Ground-state bootstrap of two coupled Kerr oscillators with one-photon driving

Bosonic modes a and b have, with no cut-off on the number of quanta,
  H = a†²a² + 2a†a + 2b†²b² − 3(b† + b) − 0.5(a†b† + ab) + 0.5(a†²b + b†a²).
Bound its lowest eigenvalue E₀ on both sides.

Bounds, including derived ones, are rounded outwards (lower ones down, upper ones up). Widths and growth factors come from the printed numbers, and keep two significant digits.

Means are taken in a ground state, averaged over complex conjugation, so they are real. The equations of motion are
  [a, H] = 2a†a² + a†b + 2a − 0.5b†
  [b, H] = 4b†b² + 0.5a² − 0.5a† − 3
Stationarity, ⟨[O, H]⟩ = 0, gives
  O = a: 2⟨a†a²⟩ + ⟨b†a⟩ + 2⟨a⟩ − 0.5⟨b⟩ = 0
  O = b: 4⟨b†b²⟩ + 0.5⟨a²⟩ − 0.5⟨a⟩ − 3 = 0
  O = a²: 4⟨a†a³⟩ + 2⟨a†ab⟩ + 6⟨a²⟩ − ⟨b†a⟩ + ⟨b⟩ = 0
  O = a†b: −2⟨a†b†a²⟩ + 4⟨b†²ab⟩ + 0.5⟨a†a²⟩ − ⟨b†ab⟩ − 0.5⟨a²⟩ − 2⟨b†a⟩ + 0.5⟨b²⟩ − 3⟨a⟩ = 0
  O = ab: 2⟨a†a²b⟩ + 4⟨b†ab²⟩ + 0.5⟨a³⟩ + ⟨b†²a⟩ − 0.5⟨a†a⟩ + 2⟨ab⟩ − 0.5⟨b†b⟩ − 3⟨a⟩ − 0.5 = 0
No operator lowers the ground energy, so ⟨O†[H, O]⟩ ≥ 0:
  O = a: −2⟨a†²a²⟩ − ⟨b†a²⟩ − 2⟨a†a⟩ + 0.5⟨ab⟩ ≥ 0
  O = a†: 2⟨a†²a²⟩ + ⟨b†a²⟩ + 6⟨a†a⟩ − 0.5⟨ab⟩ + 2 ≥ 0
  O = b: −4⟨b†²b²⟩ − 0.5⟨b†a²⟩ + 0.5⟨ab⟩ + 3⟨b⟩ ≥ 0
  O = b†: 4⟨b†²b²⟩ + 0.5⟨b†a²⟩ − 0.5⟨ab⟩ + 8⟨b†b⟩ − 3⟨b⟩ ≥ 0
  O = a†a: −2⟨b†a²⟩ + 0.5⟨ab⟩ ≥ 0
  O = a†b: 2⟨a†²b†a²b⟩ − 4⟨a†b†²ab²⟩ − 0.5⟨a†b†a³⟩ + ⟨b†²a²b⟩ + 0.5⟨a†a²b⟩ + 6⟨a†b†ab⟩ − 0.5⟨b†ab²⟩ − 4⟨b†²b²⟩ − 0.5⟨b†a²⟩ + 3⟨a†ab⟩ + ⟨ab⟩ + 2⟨b†b⟩ + 3⟨b⟩ ≥ 0

For a short certificate, H equals −5.03 + v†Gv, where the positive pivots of G's Gaussian elimination show that it is a sum of squares:
  v = (a², b†b, b, a, b†, a†, 1), G = [1, 0, 0.5, 0, 0, 0, −0.3231; 0, 2, 0.9079, 0.2029, −0.9079, −0.2029, −2.178; 0.5, 0.9079, 1.7746, −0.0216, 0, −0.2068, −2.572; 0, 0.2029, −0.0216, 1.90542, −0.2932, 0.3231, −0.323; 0, −0.9079, 0, −0.2932, 0.5814, 0.0216, 0.4799; 0, −0.2029, −0.2068, 0.3231, 0.0216, 0.09458, 0.323; −0.3231, −2.178, −2.572, −0.323, 0.4799, 0.323, 4.35402], pivots ≈ 1.0, 2.0, 1.1, 1.9, 0.0031, 0.0033, 0.025
So E₀ ≥ −5.03.

By themselves, squares O†O with O above degree 2 add nothing, since their leading terms can't cancel. They count in the rows that impose both ⟨O†O⟩ ≥ 0 and ⟨O†[H, O]⟩ ≥ 0. The table has the least and greatest ⟨H⟩ that the constraints allow, for all O up to a degree, from exactly checked semidefinite duals. The width between them is relative to 0.651, the best upper bound's gain over the best coherent state, whose energy is about −4.159.

constraints | free moments | lower | upper | width | seconds
squares only | 37 | −4.8125 | none | — | 0.05
both, degree 2 | 55 | −4.8125 | −4.598 | 0.33 | 0.1
both, degree 3 | 126 | −4.8095021 | −4.8094930 | 1.4×10⁻⁵ | 2
both, degree 4 | 236 | −4.809500362 | −4.809500361 | 1.5×10⁻⁹ | 31

A trial state with 30 oscillator states a mode gives E₀ ≤ −4.809500361. With constraints left out at degree 3, each bound's distance from the opposite end of the best interval, [−4.809500362, −4.809500361], grows by the factor in brackets:

restriction | lower | upper
O above degree 2 only annihilates | −4.8110 (×860) | −4.797 (×1700)
O above degree 2 has at most one creation operator | −4.80970 (×110) | −4.8046 (×670)
no O above degree 2 mixes modes | −4.80982 (×180) | −4.80873 (×100)
⟨O†[H, O]⟩ ≥ 0 only to degree 2, stationarity kept | −4.8095074 (×4.0) | −4.8051 (×600)
⟨O†O⟩ only to degree 2 | −4.8114 (×1100) | −4.8039 (×760)

With ⟨H⟩ at most the trial state's energy, the constraints bound other means, beside uncertified values.

mean of | certified at degree 3 | an optimum with squares only
a†a | [0.07278, 0.07280] | 0.075
b†b | [1.06262, 1.06263] | 1.06
a†²a² | [0.02766, 0.02767] | 0.029
a† + a | [0.37039, 0.37040] | 0.37
a†² + a² | [−0.29440, −0.29438] | −0.30
a†b + b†a | [0.28124, 0.28126] | 0.28
a†b† + ab | [0.52527, 0.52529] | 0.53
a†b†ab | [0.09226, 0.09228] | 0.096

The best coherent state, rounded to a = 0.2 and b = 0.9, gives E₀ ≤ −4.150. On the Fock states |0, 0⟩, |0, 1⟩, |0, 2⟩, |0, 3⟩, |1, 1⟩,
  H = [0, −3, 0, 0, −0.5; −3, 0, −3√2, 0, 0; 0, −3√2, 4, −3√3, 0; 0, 0, −3√3, 12, 0; −0.5, 0, 0, 0, 2],
and the vector (0.66, 1, 0.61, 0.19, 0.05) gives E₀ ≤ −4.57. The ratio ⟨a†²a²⟩/⟨a†a⟩² is in [5.2190, 5.2238], so the quanta are bunched. The variance of a + a† is in [0.7139, 0.7141], below the vacuum's 1. The covariance of a†a and b†b is positive, in [0.01490, 0.01495].